N-representability conditions along a potential curve: starting from two C–N π bonds and one C–O σ bond of the molecule N#COF with its C–O bond stretched to 1.45 Å

We compare three geometries.
A. The molecule CFNO (SMILES N#COF), with its C–O bond stretched from 1.26 to 1.45 Å. It lies in the xy plane. Bond lengths in Å: N–C 1.15.
B. The molecule CFNO, with its C–O bond stretched from 1.26 to 2.05 Å. It lies in the xy plane. Bond lengths in Å: N–C 1.15.
C. The molecule CFNO, with its C–O bond stretched from 1.26 to 2.95 Å. It lies in the xy plane. Bond lengths in Å: N–C 1.15.

We keep 6 electrons in 6 localized RHF/6-31G orbitals, and freeze the other 24. Filled in the mean field: 1 = σ(C–O), 2 = π(N–C), 3 = πz(N–C). Empty: 4 = σ*(C–O), 5 = π*(N–C), 6 = πz*(N–C).

H = Σ h_pq E_pq + ½ Σ (pq|rs)(E_pq E_rs − δ_qr E_ps), where E_pq = a_p†a_q + b_p†b_q, and a and b annihilate up and down electrons. Our bounds are for this finite model, defined by these rounded integrals, with h_pq = h_qp, (pq|rs) = (qp|rs) = (rs|pq) and all others zero. Repulsion integrals under 6 were replaced by their mean field. All energies are in millihartree. H leaves out the nuclear repulsion and the frozen electrons' energy, which change with the geometry, so only the gaps can be compared between geometries. Each integral is given at A/B/C.
h11 = −3266/−2442/−2075, h22 = −2733/−2628/−2568, h33 = −2717/−2628/−2568, h44 = −2367/−2215/−2009, h55 = −2396/−2298/−2230, h66 = −2404/−2298/−2230, h12 = −1/0/0, h14 = −215/−363/−458, h25 = 115/60/24, h36 = 129/62/24, h45 = −23/−7/−4
(11|11) = 773/552/452, (11|22) = 364/313/286, (11|33) = 348/311/286, (11|44) = 703/548/450, (11|55) = 386/341/315, (11|66) = 405/343/315, (22|22) = 520/526/528, (22|33) = 484/485/486, (22|44) = 387/329/290, (22|55) = 530/531/530, (22|66) = 486/491/491, (33|33) = 533/528/528, (33|44) = 372/328/290, (33|55) = 497/492/491, (33|66) = 529/531/530, (44|44) = 688/569/463, (44|55) = 410/359/317, (44|66) = 429/361/317, (55|55) = 563/558/555, (55|66) = 512/513/511, (66|66) = 551/556/555
(12|12) = 17/15/16, (13|13) = 13/14/16, (14|14) = 193/206/226, (15|15) = 22/25/28, (16|16) = 22/25/28, (23|23) = 21/21/21, (24|24) = 19/14/12, (25|25) = 162/164/163, (26|26) = 16/16/16, (34|34) = 16/14/12, (35|35) = 16/16/16, (36|36) = 160/163/163, (45|45) = 29/24/21, (46|46) = 32/25/21, (56|56) = 22/22/22
(11|14) = −75/−29/−11, (11|25) = −112/−89/−78, (11|36) = −111/−89/−78, (22|14) = 81/105/123, (22|25) = 21/35/40, (22|36) = 19/31/35, (33|14) = 79/104/123, (33|25) = 35/33/36, (33|36) = 39/37/40, (44|14) = −40/−32/−38, (44|25) = −115/−89/−60, (44|36) = −114/−89/−60, (55|14) = 86/119/143, (55|25) = 33/26/21, (55|36) = 30/24/20, (66|14) = 84/119/143, (66|25) = 13/22/20, (66|36) = 13/23/21
(12|15) = −18/−18/−19, (12|24) = 16/14/13, (12|45) = −21/−18/−17, (13|16) = −16/−17/−19, (13|34) = 14/13/12, (13|46) = −19/−18/−17, (14|25) = −35/−42/−47, (14|36) = −34/−42/−47, (15|24) = −19/−17/−16, (15|45) = 24/23/23, (16|34) = −18/−17/−16, (16|46) = 24/24/23, (23|56) = 19/20/20, (24|45) = −22/−17/−13, (25|36) = 129/132/131, (26|35) = 16/16/16, (34|46) = −21/−17/−13

We want one set of conditions that bounds the energy E of the lowest singlet well at all three geometries. Which are needed where? The variational 2-RDM (two-electron reduced density matrix) lower bound, or bootstrap, is a semidefinite program. Its unknowns are the one- and two-body moments (expectation values), and it minimizes ⟨H⟩ under conditions that the true state meets. The moments that it finds, the minimizer, need not be those of any state. They can be taken real, and averaged over spin rotations and the changes of orbitals' signs that leave H unchanged. We start with the sum rules ⟨N⟩ = 6, ⟨E_pq N⟩ = 6⟨E_pq⟩ and ⟨S²⟩ = 0, and with ⟨O†O⟩ ≥ 0 for every O that removes two electrons (the P condition), adds two (Q) or moves one (G). At each step we try further conditions, going on to larger ones, up to a limit, if none gains much. We shortlist them by their results, and from that list keep the cheapest that lowers the largest gap at least three quarters as much as the best.

For orbital 1, say, α1 = a1†a1, β1 = b1†b1, α1′ = 1 − α1, n1 = E11, m1 = 2 − n1, S1 is its spin, and z1, s1 and d1 project on zero, single and double occupation. Numbers are computed in floating point unless they are called proved. Proved bounds are rounded outwards. Unproved energies and gains can be off by 1 in their last digit, as we round them so that they add up. Working uses the printed numbers, an expectation value given without working uses the unrounded moments, and a 0 may be a small number rounded.

The upper bounds come from trial states. Their main configurations are given as the number of electrons in each orbital, with their weights rounded down.
At A, the lowest singlet eigenvector is at −11032.089, with 222000 92.2%, 211011 2.3%, 202020 1.9%, 220002 1.8%, 022200 0.94%, 200022 0.18%.
At B, the lowest singlet eigenvector is at −9616.039, with 222000 83.4%, 022200 7.9%, 211011 2.2%, 202020 1.9%, 220002 1.8%, 112110 0.77%.
At C, the lowest singlet eigenvector is at −9040.190, with 222000 61.8%, 022200 27.6%, 211011 1.6%, 112110 1.5%, 121101 1.5%, 202020 1.4%.

Step 1. P, Q and G leave gaps of 7.260, 12.691 and 16.602.

We look at A. We show a few of the moments, rounded, in units of 10⁻⁴. We mostly pick ones that differ a lot from the trial state's, or that a test below depends on.
moment | meaning | trial state | minimizer
z1 | σ(C–O) empty | 103 | 128
m1m2 | holes in σ(C–O) times holes in π(N–C) | 34 | 132
m1m3 | holes in σ(C–O) times holes in πz(N–C) | 32 | 161
m1n6 | holes in σ(C–O) times electrons in πz*(N–C) | 34 | 166
S1·S3 | spin correlation of σ(C–O) and πz(N–C) | −12 | −17
E41² | a pair from σ(C–O) to σ*(C–O) | −2003 | −2156
E52E63 | electrons from π(N–C) to π*(N–C) and from πz(N–C) to πz*(N–C) | −2881 | −3208
Against the trial state, the minimizer changes the terms of H that move no electrons by +9.60. Among the others, it saves most on moving two electrons from π(N–C) and πz(N–C) to π*(N–C) and πz*(N–C) (−8.12), then a pair from σ(C–O) to σ*(C–O) (−2.96), then a pair from πz(N–C) to πz*(N–C) (−2.81).
With K = n4 + n5 + n6 electrons excited, ⟨K(K − 1)⟩/⟨K⟩ would be 1 for double excitations alone. It is 1.14 in the trial state and 1.36 in the minimizer, whose excitations come in larger bunches.

To find the numbered tests, we scan thousands of simple inequalities at the minimizer, and pick a few that it breaks, favouring short ones with a large estimated gain.

(1) The spin of σ(C–O) can't pair fully with π(N–C) and πz(N–C) at once. They have spin j ≤ 1, and its product with a spin ½ is at least −(j + 1)/2. So S1·(S2 + S3) ≥ −s1.
⟨s1 + S1·S2 + S1·S3⟩ = 9 + (−16) + (−17) = −24, which is impossible. The trial state gives 9. Mixing in 24/33 ≈ 73% of the trial state would repair it, so alone it can close at most that much of the gap.

We look at B. The unit is now 10⁻³.
moment | meaning | trial state | minimizer
z1 | σ(C–O) empty | 86 | 96
m1m3 | holes in σ(C–O) times holes in πz(N–C) | 22 | 64
m3n4 | holes in πz(N–C) times electrons in σ*(C–O) | 23 | 61
E12E54 | electrons from π(N–C) to σ(C–O) and from σ*(C–O) to π*(N–C) | 84 | 116
E52E63 | electrons from π(N–C) to π*(N–C) and from πz(N–C) to πz*(N–C) | −290 | −338
Against the trial state, the minimizer changes the terms of H that move no electrons by +19.25. Among the others, it saves most on moving two electrons from π(N–C) and πz(N–C) to π*(N–C) and πz*(N–C) (−12.12), then a pair from π(N–C) to π*(N–C) (−4.64), then a pair from πz(N–C) to πz*(N–C) (−4.60).
⟨K(K − 1)⟩/⟨K⟩ is 1.60, against 1.22 in the trial state.

Erdahl's T2 condition is ⟨O†O + OO†⟩ ≥ 0 for any sum O of products of a creator followed by two annihilators. The three-body terms cancel.
(2) This tests the amplitude for moving two electrons from π(N–C) and σ*(C–O) to σ(C–O) and π*(N–C) with the T2 operators u = b1†a1a4, v = b2†a1a5 and w = b3†a1a6, writing (u,v) for ⟨u†v + vu†⟩.
(u,u) = ⟨α1β1′α4 + α1′β1α4′⟩ = ⟨½ m1 − z1 + ⅔ S1·S4⟩ = ½(198) − 96 + ⅔(0) = 3
(v,v) = ⟨α1β2′α5 + α1′β2α5′⟩ = ⟨½ m1 − ¼ m1m2 − ¼ m1n5 + ¼ m2n5 + ⅓ S1·S2 + ⅓ S1·S5 + ⅓ S2·S5⟩ = ½(198) − ¼(61) − ¼(59) + ¼(157) + ⅓(−5) + ⅓(3) + ⅓(−16) ≈ 102
(w,w) = ⟨α1β3′α6 + α1′β3α6′⟩ = ⟨½ m1 − ¼ m1m3 − ¼ m1n6 + ¼ m3n6 + ⅓ S1·S3 + ⅓ S1·S6 + ⅓ S3·S6⟩ = ½(198) − ¼(64) − ¼(60) + ¼(155) + ⅓(−7) + ⅓(4) + ⅓(−16) ≈ 100
(u,v) = ⟨−a5†b1†b2a4⟩ = ⟨−⅓ E12E54 − ⅙ E52E14⟩ = −⅓(116) − ⅙(−35) ≈ −33
(u,w) = ⟨−a6†b1†b3a4⟩ = ⟨−⅓ E13E64 − ⅙ E63E14⟩ = −⅓(115) − ⅙(−35) = −32.5
(v,w) = ⟨−a6†b2†b3a5⟩ = ⟨−⅓ E23E65 − ⅙ E63E25⟩ = −⅓(−104) − ⅙(110) ≈ 16.3
For O = 4u + v + w, (O,O) = 16(3) + 102 + 100 + 8(−33) + 8(−32.5) + 2(16.3) ≈ −241, which is impossible. The trial state gives 29.8.

We look at C.
moment | meaning | trial state | minimizer
m1 | holes in σ(C–O) | 633 | 610
m2 | holes in π(N–C) | 90 | 129
m3 | holes in πz(N–C) | 90 | 128
m2n5 | holes in π(N–C) times electrons in π*(N–C) | 139 | 184
E52E63 | electrons from π(N–C) to π*(N–C) and from πz(N–C) to πz*(N–C) | −282 | −336
Against the trial state, the minimizer changes the terms of H that move no electrons by +19.48. Among the others, it saves most on moving two electrons from π(N–C) and πz(N–C) to π*(N–C) and πz*(N–C) (−14.33), then an electron from σ(C–O) to σ*(C–O) (−7.31), then a pair from π(N–C) to π*(N–C) (−6.63).

T1 is like T2, but for products of three annihilators.
(3) This tests the amplitude for moving two electrons from π(N–C) and σ*(C–O) to σ(C–O) and π*(N–C) with the T1 operators u = a1a4b5, v = b1a4a5 and w = a2a4b4.
(u,u) = ⟨α1α4β5 + α1′α4′β5′⟩ = ⟨½ m1 − ¼ m1n4 − ¼ m1n5 + ¼ n4n5 + ⅓ S1·S4 − ⅓ S1·S5 − ⅓ S4·S5⟩ = ½(610) − ¼(1217) − ¼(97) + ¼(93) + ⅓(−2) − ⅓(2) − ⅓(−7) = 0.75
(v,v) = ⟨β1α4α5 + β1′α4′α5′⟩ = ⟨½ m1 − ¼ m1n4 − ¼ m1n5 + ¼ n4n5 − ⅓ S1·S4 − ⅓ S1·S5 + ⅓ S4·S5⟩ = ½(610) − ¼(1217) − ¼(97) + ¼(93) − ⅓(−2) − ⅓(2) + ⅓(−7) ≈ −2.6, which is already impossible
(w,w) = ⟨α2α4β4 + α2′α4′β4′⟩ = ⟨½ m2 + d4 − ½ m2n4⟩ = ½(129) + 301 − ½(117) = 307
(u,v) = ⟨−a1†b5†b1a5⟩ = ⟨⅔ S1·S5⟩ = ⅔(2) ≈ 1.3
(u,w) = ⟨a1†b5†b4a2⟩ = ⟨⅓ E12E54 + ⅙ E52E14⟩ = ⅓(200) + ⅙(−30) ≈ 62
(v,w) = ⟨−a5†b1†b4a2⟩ = ⟨−⅙ E12E54 − ⅓ E52E14⟩ = −⅙(200) − ⅓(−30) ≈ −23.3
For O = 5u − 2v − w, (O,O) = 25(0.75) + 4(−2.6) + 307 − 20(1.3) − 10(62) + 4(−23.3) ≈ −424, which is impossible. The trial state gives 230. So alone it can close at most 424/654 ≈ 65% of the gap.

(4) X = m2 − n5, or 2 less the electrons in π(N–C) and π*(N–C), takes integer values, so X² ≥ X.
⟨X⟩ = ⟨m2 − n5⟩ = 129 − 105 = 24
⟨X²⟩ = ⟨m2 + n5 + 2 z2 + 2 d5 − 2 m2n5⟩ = 129 + 105 + 2(34) + 2(37) − 2(184) = 8
⟨½X(X − 1)⟩ = ½(8) − ½(24) = −8, which is impossible. The trial state gives 1.6. So alone it can close at most 8/9.6 ≈ 83% of the gap.

T2′ extends T2 by letting each of its two squares add its own single annihilators, on any of the same orbitals, to O. Braces limit O to some orbitals. Three sets in braces give the orbitals for each of O's three factors. Doublet or quartet limits O to that spin. We can ask that a few orbitals have a positive reduced density matrix, with only the electron numbers and spins that the other orbitals can complete. Its higher moments are new unknowns, shared with any other condition on those orbitals.
A condition's cost is its number of Lagrange multipliers: one for an equation or inequality, and r(r + 1)/2 for each spin block with r rows, which makes 2034 for P, Q and G. Its gain is the rise in the bound when we add it and solve again.
To search for good orbitals for a type of condition, we estimate the gains of many choices at one geometry, solve with up to three of the most promising, and list the best at that geometry. Other candidates may just take the orbitals of a numbered test. In all we solve with 30 conditions, and list 15. From a long list like this one we also drop some at random, but never the best of all at that geometry.
condition | cost | gain at A | gain at B | gain at C | largest gap
(1) alone | 1 | 0.117 | 0.113 | 0.000 | 16.602
(2) alone | 1 | 0.799 | 3.492 | 0.632 | 15.970
(3) alone | 1 | 0.071 | 0.420 | 1.026 | 15.576
(4) alone | 1 | 0.001 | 0.091 | 0.225 | 16.377
(3) with any coefficients | 6 | 0.174 | 0.719 | 1.119 | 15.483
density matrix of {2,5} | 15 | 0.006 | 0.091 | 0.227 | 16.375
T1 on {1,4,5} | 37 | 0.189 | 0.978 | 0.792 | 15.810
quartet T2 on {1,2,4} | 45 | 0.086 | 0.110 | 0.158 | 16.444
quartet T2 on {1,4,5}†{1,4}{2,4} | 45 | 0.413 | 0.360 | 0.727 | 15.875
(1) for every choice of orbitals | 60 | 0.175 | 0.113 | 0.000 | 16.602
T2 on {2,3,5,6}†{1,4}{1,4} | 146 | 1.599 | 3.421 | 1.814 | 14.788
T2 on {1,2,3}†{1}{4,5,6} | 216 | 1.753 | 3.562 | 1.169 | 15.433
T1 on {1,2,4,5} | 220 | 1.541 | 3.020 | 5.072 | 11.530
quartet T2 on {1,2,4,5} | 300 | 1.378 | 2.160 | 3.201 | 13.401
T2′ on {3,6}†{1,4}{3,6} | 336 | 0.178 | 1.288 | 2.477 | 14.125
We keep T1 on {1,2,4,5}, and the gaps become 5.719, 9.671 and 11.530.

Step 2. The largest gap is at C. The unit is now 10⁻⁴.
moment | meaning | trial state | minimizer
d6 | πz*(N–C) doubly occupied | 249 | 415
m3n6 | holes in πz(N–C) times electrons in πz*(N–C) | 1383 | 1788
S1·S6 | spin correlation of σ(C–O) and πz*(N–C) | −62 | 64
S4·S6 | spin correlation of σ*(C–O) and πz*(N–C) | −93 | −21
E52E63 | electrons from π(N–C) to π*(N–C) and from πz(N–C) to πz*(N–C) | −2816 | −3303

(5) This tests the amplitude for moving two electrons from πz(N–C) and σ*(C–O) to σ(C–O) and πz*(N–C) with the T2 operators u = b6†a3a6, v = b5†a3a5 and w = b4†a1a6.
(u,u) = ⟨α3α6β6′ + α3′α6′β6⟩ = ⟨½ n6 − d6 + ⅔ S3·S6⟩ = ½(1021) − 415 + ⅔(−135) = 5.5
(v,v) = ⟨α3α5β5′ + α3′α5′β5⟩ = ⟨½ n5 − d5 + ⅔ S3·S5⟩ = ½(1009) − 280 + ⅔(95) ≈ 288
(w,w) = ⟨α1β4′α6 + α1′β4α6′⟩ = ⟨½ n6 + ¼ m1n4 − ¼ m1n6 − ¼ n4n6 + ⅓ S1·S4 + ⅓ S1·S6 + ⅓ S4·S6⟩ = ½(1021) + ¼(12246) − ¼(957) − ¼(892) + ⅓(17) + ⅓(64) + ⅓(−21) ≈ 3130
(u,v) = ⟨−a5†b6†b5a6⟩ = ⟨⅔ S5·S6⟩ = ⅔(−139) ≈ −93
(u,w) = ⟨−a1†b6†b4a3⟩ = ⟨−⅓ E13E64 − ⅙ E63E14⟩ = −⅓(1837) − ⅙(−384) ≈ −548
(v,w) = 0
For O = 6u + 2v + w, (O,O) = 36(5.5) + 4(288) + 3130 + 24(−93) + 12(−548) + 4(0) = −4328, which is impossible. The trial state gives 1297. So alone it can close at most 4328/5625 ≈ 77% of the gap.

(6) This tests the amplitude for moving two electrons from πz(N–C) and σ*(C–O) to σ(C–O) and πz*(N–C) with the T1 operators u = b1a3a6, v = a1a3b6 and w = a3b3a4.
(u,u) = ⟨β1α3α6 + β1′α3′α6′⟩ = ⟨½ n6 + ¼ m1m3 − ¼ m1n6 − ¼ m3n6 − ⅓ S1·S3 − ⅓ S1·S6 + ⅓ S3·S6⟩ = 17
(v,v) = ⟨α1α3β6 + α1′α3′β6′⟩ = ⟨½ n6 + ¼ m1m3 − ¼ m1n6 − ¼ m3n6 + ⅓ S1·S3 − ⅓ S1·S6 − ⅓ S3·S6⟩ = 74
(w,w) = ⟨α3β3α4 + α3′β3′α4′⟩ = ⟨½ n4 + z3 − ½ m3n4⟩ = 3055
(u,v) = ⟨−a1†b6†b1a6⟩ = ⟨⅔ S1·S6⟩ = 43
(u,w) = ⟨−a6†b1†b3a4⟩ = ⟨−⅓ E13E64 − ⅙ E63E14⟩ = −548
(v,w) = ⟨a1†b6†b3a4⟩ = ⟨⅙ E13E64 + ⅓ E63E14⟩ = 178
For O = 5u − 2v + w, (O,O) = 25(17) + 4(74) + 3055 − 20(43) + 10(−548) − 4(178) = −3276, which is impossible. The trial state gives 1712.

We solve with 16 conditions, and list 9.
condition | cost | gain at A | gain at B | gain at C | largest gap
(5) alone | 1 | 0.416 | 0.918 | 0.949 | 10.581
(6) with any coefficients | 6 | 0.049 | 1.556 | 0.888 | 10.642
T2 on {3,6}†{1,4}{1,4,6} | 157 | 0.442 | 1.458 | 1.059 | 10.471
T2 on {3,6}†{1,4}{3,6} | 172 | 0.520 | 2.827 | 4.125 | 7.405
quartet T1 | 210 | 0.037 | 0.219 | 0.284 | 11.246
T1 on {1,3,4,6} | 220 | 1.752 | 3.787 | 5.233 | 6.297
quartet T2 on {1,3,4,6} | 300 | 1.045 | 2.399 | 3.206 | 8.324
density matrices of {1,2,6}, {1,4,6} and {3,5,6} | 315 | 0.750 | 1.516 | 1.813 | 9.717
T2 on {4,5,6}†{1,3}{5,6} | 378 | 0.509 | 1.574 | 1.717 | 9.813
We keep T2 on {3,6}†{1,4}{3,6}, and the gaps become 5.199, 6.844 and 7.405.

Step 3. The largest gap is at C.
moment | meaning | trial state | minimizer
m3 | holes in πz(N–C) | 901 | 1154
n4n5 | electrons in σ*(C–O) times electrons in π*(N–C) | 638 | 326
S3·S4 | spin correlation of πz(N–C) and σ*(C–O) | −62 | −156
E41n6 | an electron from σ(C–O) to σ*(C–O), times electrons in πz*(N–C) | −14 | −232
E52E63 | electrons from π(N–C) to π*(N–C) and from πz(N–C) to πz*(N–C) | −2816 | −3205

(7) This tests the amplitude for moving two electrons from π(N–C) and π*(N–C) to πz(N–C) and πz*(N–C) with the T1 operators u = a2a4a5 and v = a3a4a6.
(u,u) = ⟨α2α4α5 + α2′α4′α5′⟩ = ⟨½ m2 − ¼ m2n4 − ¼ m2n5 + ¼ n4n5 + ⅓ S2·S4 + ⅓ S2·S5 + ⅓ S4·S5⟩ = ½(1091) − ¼(490) − ¼(1602) + ¼(326) + ⅓(−52) + ⅓(−115) + ⅓(−110) ≈ 11.7
(v,v) = ⟨α3α4α6 + α3′α4′α6′⟩ = ⟨½ m3 − ¼ m3n4 − ¼ m3n6 + ¼ n4n6 + ⅓ S3·S4 + ⅓ S3·S6 + ⅓ S4·S6⟩ = ½(1154) − ¼(679) − ¼(1616) + ¼(502) + ⅓(−156) + ⅓(−105) + ⅓(−89) ≈ 12.1
(u,v) = ⟨a3†a6†a5a2⟩ = ⟨⅙ E32E65 − ⅙ E62E35⟩ = ⅙(−315) − ⅙(2) ≈ −53
For O = u + v, (O,O) = 11.7 + 12.1 + 2(−53) ≈ −82, which is impossible. The trial state gives 7.1.

(8) This tests the amplitude for moving an electron from σ(C–O) to σ*(C–O) with the T2 operators u = b4†a3a6, v = b1†a3a6 and w = b4†a2a5.
(u,u) = ⟨α3β4′α6 + α3′β4α6′⟩ = ⟨½ n6 + ¼ m3n4 − ¼ m3n6 − ¼ n4n6 + ⅓ S3·S4 + ⅓ S3·S6 + ⅓ S4·S6⟩ = 33
(v,v) = ⟨β1′α3α6 + β1α3′α6′⟩ = ⟨½ m3 − ¼ m1m3 + ¼ m1n6 − ¼ m3n6 + ⅓ S1·S3 + ⅓ S1·S6 + ⅓ S3·S6⟩ = 71
(w,w) = ⟨α2β4′α5 + α2′β4α5′⟩ = ⟨½ n5 + ¼ m2n4 − ¼ m2n5 − ¼ n4n5 + ⅓ S2·S4 + ⅓ S2·S5 + ⅓ S4·S5⟩ = 33
(u,v) = ⟨b4†b1α3′ − b4†b1α6⟩ = ⟨⅓ E41m3 − ⅓ E41n6 − ⅙ E43E31 − ⅙ E61E46⟩ = 55
(u,w) = ⟨a3†a6†a5a2⟩ = ⟨⅙ E32E65 − ⅙ E62E35⟩ = −53
(v,w) = 0
For O = 3u − 2v + 2w, (O,O) = 9(33) + 4(71) + 4(33) − 12(55) + 12(−53) − 8(0) = −583, which is impossible. The trial state gives 142. So alone it can close at most 583/725 ≈ 80% of the gap.

We solve with 37 conditions, and list 12.
condition | cost | gain at A | gain at B | gain at C | largest gap
(8) alone | 1 | 0.000 | 0.000 | 0.455 | 6.950
(7) with any coefficients | 3 | 0.004 | 0.045 | 0.597 | 6.808
T1 on {4}{2,3}{5,6} | 46 | 0.004 | 0.045 | 0.605 | 6.800
T2 on {5,6}†{2}{2,5,6} | 65 | 0.158 | 0.160 | 0.389 | 7.016
T2 on {1,4}†{2,3}{5,6} | 172 | 0.002 | 0.036 | 0.639 | 6.808
quartet T1 | 210 | 0.049 | 0.060 | 0.637 | 6.784
T1 on {2,3,5,6} | 220 | 0.822 | 0.615 | 1.348 | 6.229
T2 on {1,3,4,6}†{1}{1,3,4,6} | 484 | 0.754 | 0.158 | 0.020 | 7.385
density matrix of {2,3,5,6} | 860 | 2.161 | 2.181 | 3.203 | 4.663
T1 on {1,2,3,4,6} | 875 | 1.339 | 1.228 | 1.505 | 5.900
T2 on {2,5,6}†{2,3,5,6}{2,3,5,6} | 1347 | 0.736 | 0.521 | 1.033 | 6.372
all of T1 | 2695 | 2.638 | 2.914 | 2.996 | 4.409
We keep the density matrix of {2,3,5,6}, and the gaps become 3.038, 4.663 and 4.202.

Step 4. The largest gap is at B.
moment | meaning | trial state | minimizer
m3n6 | holes in πz(N–C) times electrons in πz*(N–C) | 1261 | 1338
S2·S3 | spin correlation of π(N–C) and πz(N–C) | −98 | −155
S5·S6 | spin correlation of π*(N–C) and πz*(N–C) | −98 | −154
E31E64 | electrons from σ(C–O) to πz(N–C) and from σ*(C–O) to πz*(N–C) | 30 | 179
E62E53 | electrons from π(N–C) to πz*(N–C) and from πz(N–C) to π*(N–C) | 335 | 15

(9) This tests the amplitude for moving two electrons from σ(C–O) and σ*(C–O) to πz(N–C) and πz*(N–C) with the T1 operators u = a3b3a6, v = b1a3a4 and w = a2b2a6.
(u,u) = ⟨α3β3α6 + α3′β3′α6′⟩ = ⟨½ n6 + z3 − ½ m3n6⟩ = ½(862) + 249 − ½(1338) = 11
(v,v) = ⟨β1α3α4 + β1′α3′α4′⟩ = ⟨½ n4 + ¼ m1m3 − ¼ m1n4 − ¼ m3n4 − ⅓ S1·S3 − ⅓ S1·S4 + ⅓ S3·S4⟩ = ½(1883) + ¼(280) − ¼(3604) − ¼(295) − ⅓(−69) − ⅓(9) + ⅓(9) ≈ 60
(w,w) = ⟨α2β2α6 + α2′β2′α6′⟩ = ⟨½ n6 + z2 − ½ m2n6⟩ = ½(862) + 250 − ½(401) = 480.5
(u,v) = ⟨−a6†b3†b1a4⟩ = ⟨−⅓ E31E64 − ⅙ E61E34⟩ = −⅓(179) − ⅙(−33) ≈ −54
(u,w) = ⟨a3†b3†b2a2⟩ = ⟨½ E32²⟩ = ½(129) = 64.5
(v,w) = 0
For O = 5u + 3v − w, (O,O) = 25(11) + 9(60) + 480.5 + 30(−54) − 10(64.5) − 6(0) = −969.5, which is impossible. The trial state gives 326. So alone it can close at most 969.5/1295.5 ≈ 75% of the gap.

(10) This tests the amplitude for moving two electrons from σ(C–O) and σ*(C–O) to πz(N–C) and πz*(N–C) with the T2 operators u = b2†a1b4, v = b2†a3b6 and w = b5†a6b6.
(u,u) = ⟨α1β2′β4 + α1′β2β4′⟩ = ⟨½ m1 − ¼ m1m2 − ¼ m1n4 + ¼ m2n4 + ⅓ S1·S2 − ⅓ S1·S4 − ⅓ S2·S4⟩ = 8
(v,v) = ⟨β2′α3β6 + β2α3′β6′⟩ = ⟨½ m3 − ¼ m2m3 + ¼ m2n6 − ¼ m3n6 + ⅓ S2·S3 − ⅓ S2·S6 − ⅓ S3·S6⟩ = 76
(w,w) = ⟨β5′α6β6 + β5α6′β6′⟩ = ⟨½ n5 + d6 − ½ n5n6⟩ = 491
(u,v) = ⟨a3†b6†b4a1⟩ = ⟨⅓ E31E64 + ⅙ E61E34⟩ = 54
(u,w) = 0
(v,w) = ⟨−a6†b2†b5a3⟩ = ⟨−⅙ E23E65 − ⅓ E63E25⟩ = −142
For O = 4u − 3v − w, (O,O) = 16(8) + 9(76) + 491 − 24(54) − 8(0) + 6(−142) = −845, which is impossible. The trial state gives 513. So alone it can close at most 845/1358 ≈ 62% of the gap.

We solve with 14 conditions, and list 10.
condition | cost | gain at A | gain at B | gain at C | largest gap
(10) alone | 1 | 0.059 | 0.251 | 0.007 | 4.412
(9) alone | 1 | 0.060 | 0.224 | 0.046 | 4.439
(10) with any coefficients | 6 | 0.079 | 0.270 | 0.009 | 4.393
T1 on {2,3}{4,6}{1,2,3} | 157 | 0.133 | 0.348 | 0.203 | 4.315
quartet T1 | 210 | 0.078 | 0.090 | 0.012 | 4.573
quartet T2 on {1,2,3,4}†{1,4,5,6}{3,4,5,6} | 820 | 0.978 | 0.508 | 0.013 | 4.189
quartet T2 on {1,2,4,5,6}†{1,3,4,6}{2,3,4,6} | 1275 | 1.174 | 0.905 | 0.056 | 4.146
quartet T2 on {1,3,4,5,6} | 1275 | 0.790 | 0.567 | 0.048 | 4.154
T2 on {1,3,4,6}†{1,3,6}{3,4,6} | 1896 | 0.758 | 0.802 | 0.582 | 3.861
all of T1 | 2695 | 1.585 | 2.133 | 1.851 | 2.530
We keep all of T1, and the gaps become 1.453, 2.530 and 2.351.

Step 5. The largest gap is at B.
moment | meaning | trial state | minimizer
S1·S5 | spin correlation of σ(C–O) and π*(N–C) | −19 | 3
S2·S4 | spin correlation of π(N–C) and σ*(C–O) | −19 | 3
S4·S6 | spin correlation of σ*(C–O) and πz*(N–C) | −56 | −69
S5·S6 | spin correlation of π*(N–C) and πz*(N–C) | −98 | −123
E62E53 | electrons from π(N–C) to πz*(N–C) and from πz(N–C) to π*(N–C) | 335 | 199

(11) This tests the amplitude for moving two electrons from πz(N–C) and π*(N–C) to π(N–C) and πz*(N–C) with the T2 operators u = b4†a4a5, v = b6†a5a6 and w = b3†a2a6.
(u,u) = ⟨α4β4′α5 + α4′β4α5′⟩ = ⟨½ n4 − d4 + ⅔ S4·S5⟩ = ½(1870) − 856 + ⅔(−69) = 33
(v,v) = ⟨α5α6β6′ + α5′α6′β6⟩ = ⟨½ n6 − d6 + ⅔ S5·S6⟩ = ½(833) − 242 + ⅔(−123) = 92.5
(w,w) = ⟨α2β3′α6 + α2′β3α6′⟩ = ⟨½ m2 − ¼ m2m3 − ¼ m2n6 + ¼ m3n6 + ⅓ S2·S3 + ⅓ S2·S6 + ⅓ S3·S6⟩ = ½(844) − ¼(352) − ¼(360) + ¼(1302) + ⅓(−125) + ⅓(65) + ⅓(−138) = 503.5
(u,v) = ⟨a4†b6†b4a6⟩ = ⟨−⅔ S4·S6⟩ = −⅔(−69) = 46
(u,w) = 0
(v,w) = ⟨−a2†b6†b3a5⟩ = ⟨−⅙ E23E65 − ⅓ E63E25⟩ = −⅙(−899) − ⅓(897) ≈ −149
For O = 8u − 7v − 2w, (O,O) = 64(33) + 49(92.5) + 4(503.5) − 112(46) − 32(0) + 28(−149) = −665.5, which is impossible. The trial state gives 1293. So alone it can close at most 665.5/1958.5 ≈ 34% of the gap.

We solve with 16 conditions, and list 9.
condition | cost | gain at A | gain at B | gain at C | largest gap
(11) alone | 1 | 0.000 | 0.062 | 0.000 | 2.468
(11) with any coefficients | 6 | 0.037 | 0.066 | 0.000 | 2.464
quartet T2 on {2,3,4,5,6} | 1275 | 0.257 | 0.132 | 0.000 | 2.398
density matrices of {1,2,3,5} and {2,4,5,6} | 1720 | 0.447 | 0.632 | 0.237 | 2.114
T2 on {1,2,3,4,5,6}†{3,6}{3,4,5} | 2676 | 0.199 | 0.164 | 0.000 | 2.366
quartet T2 on {1,3,4,5,6}†{1,2,4,5,6}{2,3,4,5,6} | 2850 | 0.369 | 0.294 | 0.000 | 2.351
T2′ on {1,2,3,5} | 2928 | 0.032 | 0.023 | 0.000 | 2.507
quartet T2 | 4095 | 0.398 | 0.314 | 0.000 | 2.351
T2 on {2,3,4,5,6}†{2,3,5,6}{3,4,5,6} | 7945 | 0.257 | 0.132 | 0.000 | 2.398
We keep the density matrices of {1,2,3,5} and {2,4,5,6}, and the gaps become 1.006, 1.898 and 2.114.

In one more step we find no promising test that differs much from the earlier ones. We solve with 5 conditions, but the one that we would keep lowers the largest gap by only 13%. We stop without it.

The non-parallelity error, the largest gap less the smallest, has gone from 9.342 to 1.108. For comparison, P, Q and G would leave 2.561, 3.930 and 4.409 with all of T1 at a cost of 2695, or 0.860, 1.207 and 1.419 with all of T2′ at a cost of 30201.

For the conditions that we kept, the Lagrange multipliers write H as a constant plus terms with nonnegative expectation values (a sum-of-squares certificate, too long to print). Rounding them and the trial states, checking in exact arithmetic and rounding the result outwards proves −11033.096 ≤ E(A) ≤ −11032.088, −9617.938 ≤ E(B) ≤ −9616.039 and −9042.304 ≤ E(C) ≤ −9040.189.
Evaluating the certificate in the trial state shows where the remaining gap at C is, rounded so as to add up: 0.294 in P, 0.124 in Q, 1.082 in G, 0.207 in the density matrix of {2,3,5,6}, 0.241 in all of T1 and 0.166 in the density matrices of {1,2,3,5} and {2,4,5,6}. The other conditions have under 0.001 each.